Weighted cluster bounds for the extended Hubbard model on a chain with triangles, hexagons and four sites per cell at n = 1

Spin-½ electrons move on an infinite one-dimensional lattice with sites A, B, C and D in each cell. Each cell's bonds, with the far end's cell offset in brackets, are of three types:
  α: A–B, A–C, B–D, C–D
  β: A–D
  γ: B–B(1), C–C(1)
Coordination numbers are 3 for A and D, and 4 for B and C.

  H = Σ_bonds [−t T_ij + V q_i q_j] + Σ_sites (U/2) q_i²,

with T_ij = Σ_σ (c†_iσ c_jσ + h.c.) and q_i = n_i − 1. Here t = 1, V = 1 and U = 16. There is n = 1 electron per site, and e is the ground-state energy per site. How well do clusters of 2 to 8 sites bound e from below?

Bounds are rounded outwards (lower ones down, upper ones up), and levels are rounded down unless marked “about”; a tiny safety margin can shift even round values. Unless stated otherwise, gaps and percentages come from the printed numbers.

Single bonds. Sharing each site's terms equally among its bonds writes H as a sum of two-site operators h.
  α, 4 per cell (1 = A, 2 = B): h = −T_12 + q_1 q_2 + (8/3) q_1² + 2 q_2². With N = 0 to 4 electrons the lowest levels are 17/3, 7/3 − (1/3)√10 ≥ 1.2792, 11/6 − (1/6)√265 ≥ −0.8799, 7/3 − (1/3)√10 ≥ 1.2792 and 17/3.
  β, 1 per cell (1 = A, 2 = D): h = −T_12 + q_1 q_2 + (8/3)(q_1² + q_2²). The levels are 19/3, 5/3, 13/6 − (1/6)√313 ≥ −0.7820, 5/3 and 19/3.
  γ, 2 per cell (1 = B, 2 = B): h = −T_12 + q_1 q_2 + 2(q_1² + q_2²). The levels are 5, 1, −1, 1 and 5.
The minima add, so e ≥ [4 × (−0.8799) − 0.782 + 2 × (−1)]/4 = −1.5754.

Upper bounds come from trial states. Uncorrelated sites, filled at random so as to minimize just the on-site terms, have energy 0. A Hartree–Fock state in a doubled cell (local spins up to 0.49, hardly any net spin) gives e ≤ −0.1978. Matrix-product states of bond dimension 16, 40 and 100 give e ≤ −0.2325, −0.2391 and −0.2405. A gap is the distance from a lower bound to −0.2405, relative to the energy 0.2405 gained over the uncorrelated sites.

Anderson's clusters. Averaging a ground state over the lattice's symmetries keeps its energy and gives equivalent terms equal means. The equivalent sites are A ~ D and B ~ C. So if a cluster operator h has the same total coefficient, for each type of term, as one cell of H − μ Σ q_i, then 4e = ⟨h⟩, which is at least the lowest level λ of h over all sectors of particle number and Sᶻ. Each bound has its own best μ, and a cluster's means refer to a mixture of the lowest states of h with the right density. Several clusters (I, II, …) may share h, and then their λ add. In equal sharing, each of them counts once for every symmetric copy that it has per cell. The table gives the lower bound on e when each total is shared equally, and when the shares are optimized. Sites are named by position, so B1 is site B of cell 1.
row | sites | shape | bonds | largest sector | equal weights | optimized | gap | seconds
(a) | A0 B0 D0; A0 B0 B1 | triangle; path | 2α 1β; 1α 1γ | 9 | −0.7932 | −0.6028 | 151% | 0.2
(b) | A0 B0 D0 B1 | triangle, one dangling site | 2α 1β 1γ | 36 | −0.5276 | −0.4384 | 82% | <0.1
(c) | A0 B0 C0 D0 B1 | two triangles, one dangling site | 4α 1β 1γ | 100 | −0.5545 | −0.4053 | 69% | 0.2
(d) | A0 B0 C0 D0 B1 C1 | two triangles, two dangling sites | 4α 1β 2γ | 400 | −0.4174 | −0.4025 | 67% | 0.3
(e) | B0 A1 B1 C1 D1 B2 | two triangles, two dangling sites | 4α 1β 2γ | 400 | −0.3976 | −0.2676 | 11% | 0.5
(f) | A0 B0 C0 D0 A1 B1 C1 | two triangles, two 6-rings | 6α 1β 2γ | 1225 | −0.4470 | −0.4017 | 67% | 2
(g) | B0 C0 A1 B1 C1 D1 B2 | two triangles, three dangling sites | 4α 1β 3γ | 1225 | −0.3713 | −0.2650 | 10% | 2
(h) | A0 B0 C0 D0 A1 B1 C1 D1 | four triangles, four 6-rings | 8α 2β 2γ | 4900 | −0.3974 | −0.3974 | 65% | 2
With equal weights (c), (f) and (h) each lose to some smaller cluster. Optimized, (e) with 6 sites beats every equal-weight row. At equal size, optimized (g) beats (f) despite having fewer bonds.

Number the sites as listed, from 1. Row (a) has bonds α 12 23, β 13 in I and α 12, γ 23 in II. Its optimized weights, at μ = 0.13, round to
  h on I = −2.2(T_12 + T_23)/2 − T_13 + 7.68(q_1² + q_3²)/2 + 0.37 q_2² − 7.36(q_1 q_2 + q_2 q_3)/2 + q_1 q_3 + 0.1(q_1 + q_3)/2 − 0.45 q_2.
  h on II = −1.8 T_12 − 2 T_23 + 8.32 q_1² + 15.94 q_2² − 0.31 q_3² + 11.36 q_1 q_2 + 2 q_2 q_3 − 0.36 q_1 + 0.17 q_2 + 0.02 q_3.
With 0, 1, 2, … electrons the lowest levels are about 2.04, −0.34, −0.866, −0.864, −0.867, −0.870, 1.34 on I; 37.48, 7.87, −1.554, −1.547, −1.543, 7.22, 37.14 on II. The proved minima give e ≥ [−0.8701 − 1.5542]/4 ≥ −0.6061. A separate certificate, not shown, has less rounded coefficients, and its own minima over all particle numbers give −0.6028.

Row (d) has bonds α 12 13 24 34, β 14, γ 25 36. Its optimized weights, at μ = 0.36, round to
  h = −4(T_12 + T_13 + T_24 + T_34)/4 − T_14 − 2(T_25 + T_36)/2 + 16(q_1² + q_4²)/2 + 16.4(q_2² + q_3²)/2 − 0.4(q_5² + q_6²)/2 + 4(q_1 q_2 + q_1 q_3 + q_2 q_4 + q_3 q_4)/4 + q_1 q_4 + 2(q_2 q_5 + q_3 q_6)/2 − 0.72(q_1 + q_4)/2 − 0.53(q_2 + q_3)/2 − 0.19(q_5 + q_6)/2.
The levels are about 40.44, 26.45, 14.49, 5.36, −1.20, −1.37, −1.610, −1.576, −1.612, 4.71, 13.92, 25.11, 37.56. The proved minimum gives e ≥ −1.6124/4 = −0.4031. A separate certificate with less rounded coefficients gives −0.4025.

Row (e) has bonds α 23 24 35 45, β 25, γ 13 36. Its optimized weights, at μ = −0.589, round to
  h = −3.23(T_23 + T_35)/2 − 0.77(T_24 + T_45)/2 − T_25 − 2(T_13 + T_36)/2 + 16(q_2² + q_5²)/2 + 0.621(q_1² + q_6²)/2 + 15.335 q_3² + 0.044 q_4² − 0.509(q_2 q_3 + q_3 q_5)/2 + 4.509(q_2 q_4 + q_4 q_5)/2 + q_2 q_5 + 2(q_1 q_3 + q_3 q_6)/2 + 1.178(q_2 + q_5)/2 + 0.455(q_1 + q_6)/2 + 0.616 q_3 + 0.107 q_4.
The levels are about 36.64, 19.41, 7.34, −0.72, −1.070, −1.070, −1.070, −0.85, −0.40, 0.40, 10.36, 23.11, 41.36. The proved minimum gives e ≥ −1.0704/4 = −0.2676.

Row (g) has bonds α 34 35 46 56, β 36, γ 14 25 47. In its certificate, at μ = −0.41, h is the sum over rows of the coefficient times the average of the operators.
operators | equal share | mean at equal shares (uncertified) | optimized coefficient, rounded
T_ij on α bonds, total −4:
  T_34, T_46 | 1/2 | 0.42 | −2.99
  T_35, T_56 | 1/2 | 0.46 | −1.01
T_ij on γ bonds, total −2:
  T_14, T_47 | 2/3 | 0.51 | −1.84
  T_25 | 1/3 | 0.54 | −0.16
q_i² on B and C, total 16:
  q_1², q_7² | 2/5 | 0.03 | 0.46
  q_2² | 1/5 | 0.03 | 0.01
  q_4² | 1/5 | 0.09 | 14.72
  q_5² | 1/5 | 0.07 | 0.81
q_i q_j on α bonds, total 4:
  q_3 q_4, q_4 q_6 | 1/2 | −0.02 | 1.3
  q_3 q_5, q_5 q_6 | 1/2 | −0.02 | 2.7
q_i q_j on γ bonds, total 2:
  q_1 q_4, q_4 q_7 | 2/3 | −0.03 | 2.88
  q_2 q_5 | 1/3 | −0.03 | −0.88
q_i on B and C, total 0.82:
  q_1, q_7 | 2/5 | 0.00 | 0.36
  q_2 | 1/5 | 0.00 | 0
  q_4 | 1/5 | 0.00 | 0.48
  q_5 | 1/5 | 0.00 | −0.02
The terms that leave no choice add −T_36 + 16(q_3² + q_6²)/2 + q_3 q_6 + 0.82(q_3 + q_6)/2.
The levels are about 37.36, 18.25, 6.76, −0.71, −1.056, −1.047, −1.060, −1.060, −1.063, −1.035, −0.70, −0.04, 8.95, 20.70, 40.64. The proved minimum gives e ≥ −1.0628/4 = −0.2657. A separate certificate with less rounded coefficients gives −0.2650. Equal weights let ⟨q_4²⟩ exceed ⟨q_2²⟩ by 0.06, and the optimum brings both to about 0.05.

Reweighting (g) gains 0.1063, or 81% of its gap at equal weights. By the unrounded bounds of separate runs, reweighting only q_i² gives 74% of that gain, only T_ij gives 1%, only q_i q_j gives under 1% and only q_i gives under 1%. Reweighting all but q_i² gives 1%, all but T_ij gives 93%, all but q_i q_j gives 98% and all but q_i gives over 99%.

The gap 0.0245 of (g) splits among the terms of H by the difference of their uncertified means:
term | coefficient per site | mean in the bound | in the best trial state | part of the gap
T_ij on α bonds | −1 | 0.34249 | 0.34402 | −0.0015
T_ij on γ bonds | −0.5 | 0.37368 | 0.24564 | 0.0640
q_i² on A and D | 4 | 0.02414 | 0.02262 | −0.0061
q_i² on B and C | 4 | 0.04671 | 0.03801 | −0.0348
q_i q_j on γ bonds | 0.5 | −0.01233 | −0.00764 | 0.0023
Three smaller terms, not listed, make up 0.0005. These approximate parts add up to 0.0244.

Result: −0.2650 ≤ e ≤ −0.2405, a gap of 10%. The lower bound comes from the separate certificate for row (g). The best mean-field energy found, −0.1978, is too high by 0.0427 to 0.0672.